A spin-3 Bose gas with collision energies 0, 1, 2, 6: bounds for all particle numbers

N bosons of spin f = 3 share one spatial mode, so each has 7 states. With n_F the number of pairs of total spin F = 0, 2, 4, 6,
H = n₂ + 2 n₄ + 6 n₆.
Bound the ground-state energy E_N for every N, and the energy per pair e = lim 2E_N/N².

Bounds are rounded outwards (lower ones down, upper ones up).

The energy per pair is linear in the fractions x_F of pairs with each F, and any condensate bounds it from above. In one Zeeman state the x_F are squared Clebsch–Gordan coefficients, and the energies are about 6 for |3⟩, 4.182 for |2⟩, 3.532 for |1⟩ and 3.255 for |0⟩. The lowest has x = (1/7, 4/21, 18/77, 100/231). Among all superpositions of two Zeeman states, the following have the two lowest interior minima. The state √p |2⟩ + √(1 − p) |−2⟩ has (46/11) p² + (46/11) (1 − p)² + (268/77) p(1 − p), which is 228/77 ≤ 2.962 at p = 1/2. The state √p |3⟩ + √(1 − p) |−1⟩ has 6 p² + (272/77) (1 − p)² + (926/231) p(1 − p), which is at most 3.110 at p = 0.277. A search over all 7 amplitudes finds nothing below the best of these, so e ≤ 2.962, with x ≈ (0.143, 0, 0.545, 0.312).

For k = 1, …, 6, the rank-k multipole's square, N + 2 Σ R_k(F) n_F with the 6j symbol R_k(F) = 7{3 3 F; 3 3 k}, isn't negative. So G_k = Σ R_k(F) x_F ≥ −1/(N − 1), which tends to 0. Minimizing over the x_F under such conditions bounds e from below. Start from e ≥ 0 at x₀ = 1, and each time impose the violated one that gains most.
1. G₁ = (−12 x₀ − 9 x₂ − 2 x₄ + 9 x₆)/12 is −1 there. Imposing G₁ ≥ 0 gives e ≥ 2.727, at x₄ = 9/11 and x₆ = 2/11. In its place, G₃ (which was −1.0) would give 0.857 and G₅ (which was −1.0) would give 0.705.
2. G₂ = (60 x₀ + 19 x₂ − 30 x₄ + 25 x₆)/60 is −1/3 there. Imposing G₂ ≥ 0 gives e ≥ 2.961, at x₀ = 1/7, x₄ = 6/11 and x₆ = 24/77.
All 6 now hold. As Σ x_F = 1,
x₂ + 2 x₄ + 6 x₆ = 228/77 + (282/77) G₁ + (54/77) G₂ + (31/55) x₂,
so for every N, (228/77) N(N − 1) − (48/11) N ≤ 2E_N ≤ (228/77) N(N − 1).

The two sides meet: e = 228/77, against a mean of 101/28 over all pair states. So the condensate √(1/2) |2⟩ + √(1/2) |−2⟩ is a global minimum, and any other also has G₁ = G₂ = x₂ = 0. Unrounded, the best condensate has G₁ = 0, G₂ = 0, G₃ = 0, G₄ ≈ 0.42, G₅ = 0, G₆ ≈ 0.17.

At finite N, the bounds on E_N are:
N | ≥ (same certificate) | ≥ (linear program at this N) | ≤ (diagonalization) | ≤ (condensate)
8 | 65.4 | 65.4 | 67.7 | 83.0
9 | 86.9 | 86.9 | 91.3 | 106.6
12 | 169.2 | 169.2 | 172.5 | 195.5
16 | 320.4 | 320.4 | 324.8 | 355.4
24 | 764.8 | 764.8 | 771.4 | 817.3